Bounds on Be₂Li⁹⁺ (isosceles triangle with apex angle 90°, R = 0.8 bohr) carried over from other molecules

Two electrons move in the continuum around fixed nuclei: Be(1) and Li are each a distance R from Be(2), at an angle of 90°, where R = 0.8. In atomic units Ĥ = h₁ + h₂ + 1/r₁₂, with h = −∇²/2 − 4/r_Be(1) − 4/r_Be(2) − 3/r_Li. Energies omit the nuclear repulsion, 12/0.8 + 16/0.8 + 12/1.131 ≈ 45.61. The point group is Cs, with Be(1) at (0.55, 0, 0), Be(2) at (−0.18, −0.32, 0) and Li at (−0.50, 0.42, 0). How well do certified results for other charges and sizes bound the energy E of its lowest singlet and triplet, with no new integral?

Bounds are rounded outwards (lower ones down, upper ones up), with L/κ and its weighted sum rounded down and the cost of missing charge up. Percentages come from the printed numbers.

Let another molecule have the certified lower bound L, and fit on some of these centres when enlarged κ times. Scaling gives κT − ΣZ/r + 1/r₁₂ ≥ L/κ with its charges Z, where T is the kinetic energy. From a library of solved molecules of comparable charge and size, a linear program picks some, with weights w that use no more repulsion than Ĥ has (Σw ≤ 1), and leave a share t = 1 − Σwκ ≥ 0 of T. If charges totalling z are missing once w is rounded down, they and tT are bounded like a hydrogenic atom, which costs z²/t for singlets and 5z²/(8t) for triplets. Then E is at least Σ wL/κ less that cost. Each row names a molecule, its charges and the centres that it is put on, and κ is the first two centres' distance here over that in the molecule (rounded up if irrational).

singlets of diatomics | L | κ | Z at Be(1) | Z at Be(2) | Z at Li | L/κ | w
Be₂⁶⁺ (4, 4) on Be(2), Li | −23.854 | 0.8/1 = 0.8 | 0 | 4 | 4 | −29.818 | 0.301
B₂⁸⁺ (5, 5) on Be(1), Li | −32.327 | 1.131371/1.25 ≈ 0.9051 | 5 | 0 | 5 | −35.717 | 0.148
C₂¹⁰⁺ (6, 6) on Be(1), Be(2) | −50.861 | 0.8/0.8 = 1 | 6 | 6 | 0 | −50.861 | 0.416
C₂¹⁰⁺ (6, 6) on Be(2), Li | −50.861 | 0.8/0.8 = 1 | 0 | 6 | 6 | −50.861 | 0.048
F₂¹⁶⁺ (9, 9) on Be(1), Li | −110.990 | 1.131371/0.6 ≈ 1.88562 | 9 | 0 | 9 | −58.862 | 0.084
weighted sum |  | 0.99714688 | 3.992 | 3.988 | 2.988 | −42.8053 | 0.997

With z = 0.008 + 0.012 + 0.012 and t = 0.00285312, E ≥ −42.8053 − 0.3590 = −43.1643.

singlets of up to three centres | L | κ | Z at Be(1) | Z at Be(2) | Z at Li | L/κ | w
Be₂H⁷⁺ (4, 4, 1) on Be(1), Be(2), Li | −28.551 | 0.8/0.8 = 1 | 4 | 4 | 1 | −28.551 | 1/3
Be₃¹⁰⁺ (4, 4, 4) on Be(1), Be(2), Li | −36.390 | 0.8/0.8 = 1 | 4 | 4 | 4 | −36.390 | 2/3
weighted sum |  | 1 | 4 | 4 | 3 | −33.7770 | 1

No charge is missing, so E ≥ −33.7770. From above, the library's best singlet trial function for this shape, that of Li₂He⁶⁺ (3, 3, 2) on Be(1), Be(2), Li, with κ = 0.8, has T ≤ 7.824, 1/r₁₂ ≤ 1.378 and Σ1/r ≥ 3.539 at Be(1), 4.370 at Be(2) and 2.044 at Li, so E ≤ 7.824/0.8² + (1.378 − 4·3.539 − 4·4.370 − 3·2.044)/0.8 ≤ −33.262.

triplets of diatomics | L | κ | Z at Be(1) | Z at Be(2) | Z at Li | L/κ | w
Be₂⁶⁺ (4, 4) on Be(1), Be(2) | −22.842 | 0.8/1 = 0.8 | 4 | 4 | 0 | −28.553 | 0.426
B₂⁸⁺ (5, 5) on Be(1), Li | −32.235 | 1.131371/1.25 ≈ 0.9051 | 5 | 0 | 5 | −35.615 | 0.253
N₂¹²⁺ (7, 7) on Be(1), Li | −65.329 | 1.131371/0.8 ≈ 1.41422 | 7 | 0 | 7 | −46.195 | 0.033
O₂¹⁴⁺ (8, 8) on Be(1), Be(2) | −88.981 | 0.8/0.6 = 4/3 | 8 | 8 | 0 | −66.736 | 0.099
O₂¹⁴⁺ (8, 8) on Be(2), Li | −88.981 | 0.8/0.6 = 4/3 | 0 | 8 | 8 | −66.736 | 0.187
weighted sum |  | 74834467/75000000 | 3.992 | 3.992 | 2.992 | −41.7852 | 0.998

With z = 0.008 + 0.008 + 0.008 and t = 165533/75000000, E ≥ −41.7852 − 0.1632 = −41.9484.

triplets of up to three centres | L | κ | Z at Be(1) | Z at Be(2) | Z at Li | L/κ | w
Li₂He⁶⁺ (3, 3, 2) on Be(1), Be(2), Li | −17.118 | 0.8/1 = 0.8 | 3 | 3 | 2 | −21.398 | 5/14
Be₃¹⁰⁺ (4, 4, 4) on Be(1), Be(2), Li | −34.012 | 0.8/0.8 = 1 | 4 | 4 | 4 | −34.012 | 4/7
F₂¹⁶⁺ (9, 9) on Be(1), Be(2) | −121.875 | 0.8/0.4 = 2 | 9 | 9 | 0 | −60.938 | 1/14
weighted sum |  | 1 | 4 | 4 | 3 | −31.4303 | 1

No charge is missing, so E ≥ −31.4303. From above, the library's best triplet trial function for this shape, that of Li₂He⁶⁺ (3, 3, 2) on Be(1), Be(2), Li, with κ = 0.8, has T ≤ 10.275, 1/r₁₂ ≤ 0.937 and Σ1/r ≥ 4.143 at Be(1), 4.008 at Be(2) and 1.936 at Li, so E ≤ 10.275/0.8² + (0.937 − 4·4.143 − 4·4.008 − 3·1.936)/0.8 ≤ −30.789.

Solving this system directly shows the losses. In brackets is each bound's distance from the direct upper bound, relative to the ionization energy (the ion's ground energy, from a separate trial function, less this level's upper bound: −17.651 + 33.352 = 15.701 for ¹A′, −17.651 + 30.867 = 13.216 for ³A′):

spin | direct enclosure | direct, without electron repulsion | carried lower bounds | carried upper bound
singlet | [−33.352997, −33.352393] | −35.312 (12%) | −43.1643 (62%), −33.7770 (2.7%) | −33.262 (0.58%)
triplet | [−30.868426, −30.867829] | −32.093 (9.3%) | −41.9484 (84%), −31.4303 (4.3%) | −30.789 (0.60%)

The carried bounds alone put the triplet at least 1.8317 above the singlet.